Free energy of the two-species Widom–Rowlinson gas on the square lattice

The infinite square lattice has a site at each integer (x,y). Bonds join sites that differ by (1,0) or (0,1). Each site is empty (0, with n = 0) or holds a particle a or b (n = 1). cᵢⱼ is 1 for two particles of different species and otherwise 0. The Boltzmann weight has a factor (1 − cᵢⱼ) for each bond and (1/2)^nᵢ for each site. Z sums these weights on a box of N sites with free boundaries. Bound p = lim (ln Z)/N, which is −βf per site.

Bounds are rounded outwards (lower ones down, upper ones up). Gaps and percentages come from the printed numbers.

Give the states 0, a, b independent probabilities (2/3, 1/3, 0) on every site, which breaks no exclusion. By Gibbs–Bogoliubov, p is at least any state's entropy plus its mean log weight, here 0.6365 + (1/3) ln(1/2), so p ≥ 0.4054.

Order the sites by y, then x, and write the weight as a product of one factor W per site, which depends on that site and on a few earlier ones, its shield. Summing over the last site turns its W into a number R(shield), and so on backwards, so each site multiplies Z by between min R and max R. Moving a positive factor from some sites in one W to their translates in another leaves p unchanged, and can make R more even. Site 0 is the origin, and its shield is the first k of 1, 2, … = (−1,0), (0,−1), (1,−1), (2,−1), (3,−1), (−2,0), (4,−1), (−3,0), (5,−1), (−4,0). Shield states are listed up to permuting the species. States that break an exclusion within the shield cannot occur, and are left out.

With nothing moved, only the sites that interact with site 0 matter.
W = (1 − c₀₁)(1 − c₀₂) · (1/2)^n₀, so R(00) = 1 + 2×1/2 = 2, R(0a) = R(a0) = R(aa) = 1 + 1/2 = 3/2, R(ab) = 1.
Hence 1 ≤ e^p ≤ 2, and 0.000 ≤ p ≤ 0.694.

At k = 2, move factors from 1 to 0 and 2 to 0.
W = (1 − c₀₁)(1 − c₀₂) · (1/2)^n₀ · (4/5)^(2n₀ − n₁ − n₂), so R(00) = 1 + 2×8/25 = 41/25, R(0a) = R(a0) = 5/4 + 2/5 = 33/20, R(aa) = 25/16 + 1/2 = 33/16, R(ab) = 25/16.
Hence 25/16 ≤ e^p ≤ 33/16, and 0.446 ≤ p ≤ 0.724.

At k = 3, move factors from 1 to 0; 2 to 0 and 1,2 to 0,3.
With the exclusion already obeyed on 2–3, W = (1 − c₀₁)(1 − c₀₂) · (1/2)^n₀ · (4/5)^(2n₀ − n₀n₃ − n₁ + n₁n₂ − n₂) · (3/4)^(c₀₃ − c₁₂), so R(000) = 1 + 2×8/25 = 41/25, R(00a) = 1 + 2/5 + 3/10 = 17/10, R(0a0) = R(a00) = R(aa0) = 5/4 + 2/5 = 33/20, R(0aa) = R(a0a) = R(aaa) = 5/4 + 1/2 = 7/4, R(a0b) = 5/4 + 3/8 = 13/8, R(ab0) = R(abb) = 5/3.
Hence 13/8 ≤ e^p ≤ 7/4, and 0.485 ≤ p ≤ 0.560.

Next, arbitrary moved factors are optimized for each side separately, the lower one by a local search. The upper bound is then the Markov entropy decomposition, which replaces the entropy per site by that of a site given its shield. Gaps are relative to Δ ≈ 0.510, the midpoint of the best bounds.
k | shield states | p ≥ | p ≤ | gap/Δ | time
2 | 5 | 0.482 | 0.578 | 19% | 0.1 s
3 | 11 | 0.496 | 0.518 | 4.3% | 0.2 s
4 | 26 | 0.5069 | 0.5129 | 1.2% | 0.2 s
5 | 62 | 0.5076 | 0.5127 | 1.0% | 0.2 s
6 | 144 | 0.5089 | 0.5104 | 0.29% | 0.4 s
7 | 347 | 0.5091 | 0.5103 | 0.24% | 0.6 s
8 | 842 | 0.50955 | 0.50991 | 0.071% | 2 s
9 | 2,032 | 0.50959 | 0.50987 | 0.055% | 11 s
10 | 4,900 | 0.509679 | 0.509770 | 0.018% | 20 s

Adding (1,−1) at k = 3 divides the gap by 4.4, while adding (3,−1) at k = 5 removes 15% of it. The Bethe approximation, 0.5070, lies 0.53% of Δ below the best lower bound. At k = 7, the upper bound is 0.694 with nothing moved, 0.5771 with one-site factors, 0.5113 with pairs and 0.5103 with triples, as with all factors.

The local distribution that attains the k = 10 upper bound has, uncertified, ⟨nᵢ⟩ = 0.319, against 0.333 in the product state. With the weight (1/2)^(nᵢ) changed to w^(nᵢ), w = 25/51 gives p ≤ 0.503479 and w = 51/100 gives p ≤ 0.516117. As p is convex in ln w, with slope ⟨nᵢ⟩, chords to p ≥ 0.509679 prove 0.313 ≤ ⟨nᵢ⟩ ≤ 0.326, averaged over sites. For the entropy s = p − ⟨nᵢ⟩ ln(1/2) that means 0.7266 ≤ s ≤ 0.7358, out of ln 3 = 1.099.